Bazley's projection for a perturbed oscillator on the line

(a) A particle on the line has H = −d²/dx² + V with V = V₀ + P, V₀ = x²/4 and P = 2/(x² + 2) (ħ²/2m = 1). E₀ is its lowest energy. Bound E₀ from below using only matrix elements of 1/P.
(b) E₀ is its lowest energy among odd states. The rest is as in (a).

Bounds are rounded outwards (lower ones down, upper ones up). Gaps and percentages come from the rounded numbers as printed.

(a) The ground state has no node, so work among even states. By symmetry all formulas are written for x > 0.

With V₀ alone the levels are eₙ = (1/2)(4n + 1), so E₀ ≥ 1/2. As P > 0, Cauchy–Schwarz gives P ≥ Σ|φᵢ⟩(M⁻¹)ᵢⱼ⟨φⱼ| over the first few eigenfunctions, with Mᵢⱼ = (φᵢ, φⱼ/P). This leaves all other levels unmoved. Here 1/P = x²/2 + 1. In units of ‖φ₀‖², integrals are averages over e^(−x²/2), with ⟨xⁿ⁺²⟩/⟨xⁿ⟩ = n + 1.

Start with φ₀ = e^(−x²/4):
  M₀₀ = ⟨1 + x²/2⟩ = 1 + 1/2 = 3/2
The lowest level moves to 1/2 + 2/3 = 7/6, which is under e₁ = 5/2 and so bounds E₀.

Add φ₁ = (1 − x²)e^(−x²/4), of energy 5/2 and squared norm 2:
  M₀₁ = ⟨1 − x²/2 − x⁴/2⟩ = 1 − 1/2 − 3/2 = −1
  M₁₁ = ⟨1 − 3x²/2 + x⁶/2⟩ = 1 − 3/2 + 15/2 = 7
On this span the operator is diag(e) + M⁻¹diag(‖φ‖²) = [[47/38, 4/19], [2/19, 107/38]]. Its characteristic equation 76E² − 308E + 263 = 0 has no root below 1.222, which is under e₂ = 9/2 and so bounds E₀.

Add φ₂ = (1 − 2x² + x⁴/3)e^(−x²/4), of energy 9/2 and squared norm 8/3:
  M₀₂ = ⟨1 − 3x²/2 − 2x⁴/3 + x⁶/6⟩ = 1 − 3/2 − 2 + 5/2 = 0
  M₁₂ = ⟨1 − 5x²/2 + 5x⁴/6 + 5x⁶/6 − x⁸/6⟩ = 1 − 5/2 + 5/2 + 25/2 − 35/2 = −4
  M₂₂ = ⟨1 − 7x²/2 + 8x⁴/3 + x⁶ − 5x⁸/9 + x¹⁰/18⟩ = 1 − 7/2 + 8 + 15 − 175/3 + 105/2 = 44/3
On this span the operator is diag(e) + M⁻¹diag(‖φ‖²) = [[433/346, 44/173, 16/173], [22/173, 997/346, 24/173], [6/173, 18/173, 1633/346]]. Its characteristic equation 1384E³ − 12252E² + 31918E − 23309 = 0 has no root below 1.2313, which is under e₃ = 13/2 and so bounds E₀.

Upper bound. Take ψ = (2 + x²)φ with φ = e^(−x²/2), where the prefactor cancels the denominator of P. Averaging over the normalized φ², ⟨xⁿ⁺²⟩/⟨xⁿ⟩ = (n + 1)/2, so ⟨x²⟩ = 1/2, ⟨x⁴⟩ = 3/4 and ⟨x⁶⟩ = 15/8. Then
  norm = ⟨x⁴ + 4x² + 4⟩ = 3/4 + 2 + 4 = 27/4
  kinetic = ⟨x⁶⟩ = 15/8
  potential = ⟨x⁶/4 + x⁴ + 3x² + 4⟩ = 15/32 + 3/4 + 3/2 + 4 = 215/32
and E₀ ≤ (15/8 + 215/32)/(27/4) = 275/216 < 1.2732.

So 1.2313 ≤ E₀ ≤ 1.2732, a gap of 5.7% of the shift that P causes (0.734). Numerically (uncertified) E₀ ≈ 1.23428. On the same scale the lower bounds 0.5000, 1.1666, 1.2220 and 1.2313 miss it by 100%, 9.2%, 1.7% and 0.41%, and the upper by 5.3%.

(b) Writing ψ = xf(|x|) makes f a radial function in 3 dimensions, with ∇²f = f″ + 2f′/x and weight x². Below, x stands for |x|.

With V₀ alone the levels are eₙ = (1/2)(4n + 3), so E₀ ≥ 3/2. Here 1/P = x²/2 + 1. In units of ‖φ₀‖², integrals are averages over e^(−x²/2), with ⟨xⁿ⁺²⟩/⟨xⁿ⟩ = n + 3.

Start with φ₀ = e^(−x²/4):
  M₀₀ = ⟨1 + x²/2⟩ = 1 + 3/2 = 5/2
The lowest level moves to 3/2 + 2/5 = 19/10, which is under e₁ = 7/2 and so bounds E₀.

Add φ₁ = (1 − x²/3)e^(−x²/4), of energy 7/2 and squared norm 2/3:
  M₀₁ = ⟨1 + x²/6 − x⁴/6⟩ = 1 + 1/2 − 5/2 = −1
  M₁₁ = ⟨1 − x²/6 − 2x⁴/9 + x⁶/18⟩ = 1 − 1/2 − 10/3 + 35/6 = 3
On this span the operator is diag(e) + M⁻¹diag(‖φ‖²) = [[51/26, 4/39], [2/13, 293/78]]. Its characteristic equation 156E² − 892E + 1147 = 0 has no root below 1.952, which is under e₂ = 11/2 and so bounds E₀.

Add φ₂ = (1 − 2x²/3 + x⁴/15)e^(−x²/4), of energy 11/2 and squared norm 8/15:
  M₀₂ = ⟨1 − x²/6 − 4x⁴/15 + x⁶/30⟩ = 1 − 1/2 − 4 + 7/2 = 0
  M₁₂ = ⟨1 − x²/2 − 19x⁴/90 + 11x⁶/90 − x⁸/90⟩ = 1 − 3/2 − 19/6 + 77/6 − 21/2 = −4/3
  M₂₂ = ⟨1 − 5x²/6 − 4x⁴/45 + x⁶/5 − x⁸/25 + x¹⁰/450⟩ = 1 − 5/2 − 4/3 + 21 − 189/5 + 231/10 = 52/15
On this span the operator is diag(e) + M⁻¹diag(‖φ‖²) = [[1609/814, 52/407, 16/407], [78/407, 3109/814, 40/407], [30/407, 50/407, 4633/814]]. Its characteristic equation 3256E³ − 37404E² + 131866E − 139349 = 0 has no root below 1.9629, which is under e₃ = 15/2 and so bounds E₀.

Upper bound. Take f = (2 + x²)φ with φ = e^(−x²/3), where the prefactor cancels the denominator of P. Averaging over the normalized φ², ⟨xⁿ⁺²⟩/⟨xⁿ⟩ = 3(n + 3)/4, so ⟨x²⟩ = 9/4, ⟨x⁴⟩ = 135/16 and ⟨x⁶⟩ = 2835/64. Then
  norm = ⟨x⁴ + 4x² + 4⟩ = 135/16 + 9 + 4 = 343/16
  kinetic = ⟨4x⁶/9 − 8x⁴/9 + 4x²/9⟩ = 315/16 − 15/2 + 1 = 211/16
  potential = ⟨x⁶/4 + x⁴ + 3x² + 4⟩ = 2835/256 + 135/16 + 27/4 + 4 = 7747/256
and E₀ ≤ (211/16 + 7747/256)/(343/16) = 227/112 < 2.0268.

So 1.9629 ≤ E₀ ≤ 2.0268, a gap of 14% of the shift that P causes (0.467). Numerically (uncertified) E₀ ≈ 1.96717. On the same scale the lower bounds 1.5000, 1.9000, 1.9520 and 1.9629 miss it by 100%, 14%, 3.2% and 0.91%, and the upper by 13%.